Zero-range trimers of two identical ⁴¹K bosons and one ⁷Li atom

Two identical ⁴¹K bosons and one ⁷Li atom are at rest in the continuum, with orbital angular momentum L = 0. Units are such that ħ²/2m = 7/41 and 1. The ⁴¹K–⁷Li pairs alone have zero-range s-wave forces, which act only while the third particle's wave number q is below Λ = 1. The scattering length is a = −20, −100, −1000, ∞, 5000, 200 or 20. Enclose the trimers' energies E = −B.

Bounds and ranges are rounded outwards (lower ends down, upper ends up), with λ rounded up. Percentage excesses and successive ratios come from the printed bounds.

Counting levels. Below the dimer threshold, the number of levels under −B equals the number of eigenvalues above 1 of the Skorniakov–Ter-Martirosian kernel K(q, q′) on 0 < q < Λ (Birman–Schwinger). With k = ħ²/2m, a pair ij and its spectator l have kinetic energy κp² + νq², where κ = kᵢ + kⱼ and ν = kₗ + kᵢkⱼ/κ, and d(q) is the pair's inverse scattering amplitude. Passing a particle k from a pair κ to a pair κ′ contributes w/(π sin φ) times the Legendre function Q₀(z) = artanh(1/z), where sin φ = k/√(κκ′) and w counts the exchanges:
⁴¹K–⁷Li has κ = 48/41 and ν ≈ 0.3166, so d(q) = √(0.2704q² + (41/48)B) − 1/a;
w = 1 and sin φ ≈ 0.8542 give K ≈ 0.3727 Q₀[((48/41)q² + (48/41)q′² + B)/(2qq′)]/√(d(q) d(q′)).
These decimals are rounded, and everything is calculated from the unrounded κ, ν and sin φ.

Scale invariance. At B = 1/a = 0 and without the cut-off, K multiplies q^(is − 1/2) by 2w sinh(φs)/[s sin 2φ cosh(πs/2)]. At s = 0 and φ ≈ 1.0239 this becomes 2wφ/sin 2φ, which is at most λ = 2.306. It falls to 1 at s₀ ∈ [1.07548, 1.07549], so when every a is infinite there is an Efimov tower, with energy ratios tending to exp(2π/s₀) ≈ 344.5. Since Q₀ is positive and falls as B grows, Schur's test rules out levels below −B if d(q) ≥ λq√(ν/κ) for all q < Λ. Take a = ∞. The worst q is Λ, so B ≤ κ(λΛ√(ν/κ) + 1/a)² − νΛ² ≤ 1.37.

Sharper tests. A trace of K² or K⁴ below 1 also excludes levels. For two-sided bounds, K is interpolated at n Gauss points on each of about 7 panels (more at shallower depths). Analyticity bounds the error in the Hilbert–Schmidt norm by a δ ∝ 3⁻ⁿ, and no eigenvalue moves by more. For the lowest level:
test | B ≥ | B ≤ | its excess over the best lower bound | time
Schur's test | – | 1.37 | 7575% | <0.01 s
tr K² < 1 | – | 0.0208 | 17% | 0.05 s
tr K⁴ < 1 | – | 0.017950 | 0.57% | 0.05 s
n = 7, δ ≈ 0.11 | 0.0087 | 0.034 | 90% | 0.06 s
n = 10, δ ≈ 0.0043 | 0.0174 | 0.0183 | 2.5% | 0.07 s
n = 14, δ ≈ 5.3×10⁻⁵ | 0.017843 | 0.017855 | 0.033% | 0.07 s
n = 19, δ ≈ 2.2×10⁻⁷ | 0.01784908 | 0.01784918 | 0.00056% | 0.09 s
At that level K's largest eigenvalues in size are about 1.000, 0.262, 0.080, 0.028 and 0.010; all but the 1 are slack in the traces. As the depth below threshold shrinks, the three highest eigenvalues rise (uncertified; the trace runs over all, unrounded):
depth | first | second | third | tr K²
2 | 0.0569 | 0.00085 | 1.9×10⁻⁵ | 0.003241
0.2 | 0.4055 | 0.0440 | 0.00651 | 0.1664
0.02 | 0.9745 | 0.2481 | 0.0742 | 1.017
0.002 | 1.401 | 0.5476 | 0.2224 | 2.324
0.0002 | 1.669 | 0.8424 | 0.4114 | 3.729
2×10⁻⁶ | 1.952 | 1.304 | 0.8021 | 6.570
2×10⁻⁸ | 2.084 | 1.603 | 1.134 | 9.414

The spectrum, with n = 19 (14 for the last column) and up to five levels. Depths are measured from the threshold.
a | threshold B | depths of the levels | any other is shallower than
−20 | 0 | [0.004181, 0.004182] | 3×10⁻¹²
−100 | 0 | [0.01468, 0.01469] | 3×10⁻¹²
−1000 | 0 | [0.01752, 0.01753]; [3.301×10⁻⁵, 3.302×10⁻⁵] | 3×10⁻¹²
∞ | 0 | [0.017849, 0.017850]; [5.0400×10⁻⁵, 5.0402×10⁻⁵]; [1.4627×10⁻⁷, 1.4629×10⁻⁷]; [4.2456×10⁻¹⁰, 4.2461×10⁻¹⁰] | 3×10⁻¹²
5000 | 4.683×10⁻⁸ | [0.01791, 0.01792]; [5.412×10⁻⁵, 5.413×10⁻⁵]; [3.466×10⁻⁷, 3.467×10⁻⁷]; [5.847×10⁻⁹, 5.848×10⁻⁹] | 5×10⁻¹²
200 | 2.927×10⁻⁵ | [0.01947, 0.01948]; [0.0001419, 0.0001420]; [1.905×10⁻⁶, 1.906×10⁻⁶] | 3×10⁻⁹
20 | 0.002927 | [0.03362, 0.03363]; [0.0005969, 0.0005970] | 3×10⁻⁷
At a = ∞ successive ratios lie in [354.1, 354.2], [344.5, 344.6] and [344.4, 344.6], against the limit of about 344.5. At a = −20, −100 and −1000 the trimer is Borromean, as no pair binds.